Temple's inequality for a quartic single well

(a) A particle on the line has H = −d²/dx² + V with V = x⁴/4 − 4x (ħ²/2m = 1). E₀ is its lowest energy. Enclose E₀ from the mean and variance of H in simple states, with a proved bound on the next level.
(b) As in (a), with V = 4x⁴ − 4x.
(c) As in (a), with V = 9x⁴ − 4x.

Bounds are rounded outwards (lower ones down, upper ones up), and ρ is rounded down. Gaps and percentages come from the rounded numbers as printed.

(a) Let E₁ be the next level. The harmonic potential V₀ = 25x²/16 − 125x/32 has levels eₙ = (5/4)(2n + 1) − 625/256. Since
  V − V₀ + 21/8 = x⁴/4 − 25x²/16 − 3x/32 + 21/8 = (1/4)(x² − 16/5)² + (3/80)(x − 5/4)² + 41/6400 ≥ 0
min–max gives E₁ ≥ 335/256 − 21/8 = −337/256.

If E₁ ≥ ρ, then (H − E₀)(H − ρ) ≥ 0, so a state of mean energy η < ρ and variance σ² gives Temple's bounds η − σ²/(ρ − η) ≤ E₀ ≤ η. Take ρ = −4/3.

For ψ = φ = e^(−(x − 3/2)²), (H + 3)ψ = (x⁴/4 − 4x² + 8x − 4)φ. Averaging over the normalized φ², x is Gaussian with mean 3/2 and variance 1/4, so ⟨x⟩ = 3/2, ⟨x²⟩ = 5/2, ⟨x³⟩ = 9/2, ⟨x⁴⟩ = 69/8, ⟨x⁵⟩ = 279/16, ⟨x⁶⟩ = 591/16 and ⟨x⁸⟩ = 11967/64. Then
  (ψ, (H + 3)ψ) = ⟨x⁴/4 − 4x² + 8x − 4⟩ = 69/32 − 10 + 12 − 4 = 5/32
  ‖(H + 3)ψ‖² = ⟨x⁸/16 − 2x⁶ + 4x⁵ + 14x⁴ − 64x³ + 96x² − 64x + 16⟩ = 11967/1024 − 591/8 + 279/4 + 483/4 − 288 + 240 − 96 + 16 = 319/1024
so η = −3 + 5/32 = −91/32 and σ² = 319/1024 − (5/32)² = 147/512. Thus E₀ ≥ −91/32 − (147/512)/(−4/3 + 91/32) = −14077/4640 > −3.034.

So −3.034 ≤ E₀ ≤ −2.843, a gap of 10% of the zero-point energy (1.87). Numerically (uncertified) E₀ ≈ −2.8882. On the same scale the lower bound misses it by 7.8%, and the upper by 2.4%. Weinstein's η − σ, which is first order in σ, gives only E₀ ≥ −3.380 for this state.

(b) The harmonic potential V₀ = 49x²/9 − 98x/27 has levels eₙ = (7/3)(2n + 1) − 49/81. Since
  V − V₀ + 7/3 = 4x⁴ − 49x²/9 − 10x/27 + 7/3 = 4(x² − 3/4)² + (5/9)(x − 1/3)² + 7/324 ≥ 0
min–max gives E₁ ≥ 518/81 − 7/3 = 329/81.

Take ρ = 4.

For ψ = φ = e^(−3(x − 1/3)²/2), (H − 1)ψ = (4x⁴ − 9x² + 2x + 1)φ. Averaging over the normalized φ², x is Gaussian with mean 1/3 and variance 1/6, so ⟨x⟩ = 1/3, ⟨x²⟩ = 5/18, ⟨x³⟩ = 11/54, ⟨x⁴⟩ = 67/324, ⟨x⁵⟩ = 199/972, ⟨x⁶⟩ = 1403/5832 and ⟨x⁸⟩ = 39433/104976. Then
  (ψ, (H − 1)ψ) = ⟨4x⁴ − 9x² + 2x + 1⟩ = 67/81 − 5/2 + 2/3 + 1 = −1/162
  ‖(H − 1)ψ‖² = ⟨16x⁸ − 72x⁶ + 16x⁵ + 89x⁴ − 36x³ − 14x² + 4x + 1⟩ = 39433/6561 − 1403/81 + 796/243 + 5963/324 − 22/3 − 35/9 + 4/3 + 1 = 38851/26244
so η = 1 − 1/162 = 161/162 and σ² = 38851/26244 − (1/162)² = 6475/4374. Thus E₀ ≥ 161/162 − (6475/4374)/(4 − 161/162) = 39557/78894 > 0.50.

So 0.50 ≤ E₀ ≤ 1.00, a gap of 18% of the zero-point energy (2.78). Numerically (uncertified) E₀ ≈ 0.892. On the same scale the lower bound misses it by 14%, and the upper by 3.9%. Weinstein's η − σ, which is first order in σ, gives only E₀ ≥ −0.23 for this state.

(c) The harmonic potential V₀ = 100x²/9 − 100x/27 has levels eₙ = (10/3)(2n + 1) − 25/81. Since
  V − V₀ + 19/5 = 9x⁴ − 100x²/9 − 8x/27 + 19/5 = 9(x² − 5/8)² + (5/36)(x − 16/15)² + 655/5184 ≥ 0
min–max gives E₁ ≥ 785/81 − 19/5 = 2386/405.

Take ρ = 29/5.

For ψ = φ = e^(−2(x − 1/4)²), (H − 2)ψ = (9x⁴ − 16x² + 4x + 1)φ. Averaging over the normalized φ², x is Gaussian with mean 1/4 and variance 1/8, so ⟨x⟩ = 1/4, ⟨x²⟩ = 3/16, ⟨x³⟩ = 7/64, ⟨x⁴⟩ = 25/256, ⟨x⁵⟩ = 81/1024, ⟨x⁶⟩ = 331/4096 and ⟨x⁸⟩ = 5937/65536. Then
  (ψ, (H − 2)ψ) = ⟨9x⁴ − 16x² + 4x + 1⟩ = 225/256 − 3 + 1 + 1 = −31/256
  ‖(H − 2)ψ‖² = ⟨81x⁸ − 288x⁶ + 72x⁵ + 274x⁴ − 128x³ − 16x² + 8x + 1⟩ = 480897/65536 − 2979/128 + 729/128 + 3425/128 − 14 − 3 + 2 + 1 = 164993/65536
so η = 2 − 31/256 = 481/256 and σ² = 164993/65536 − (31/256)² = 2563/1024. Thus E₀ ≥ 481/256 − (2563/1024)/(29/5 − 481/256) > 1.24.

So 1.24 ≤ E₀ ≤ 1.88, a gap of 20% of the zero-point energy (3.17). Numerically (uncertified) E₀ ≈ 1.731. On the same scale the lower bound misses it by 15%, and the upper by 4.7%. Weinstein's η − σ, which is first order in σ, gives only E₀ ≥ 0.29 for this state.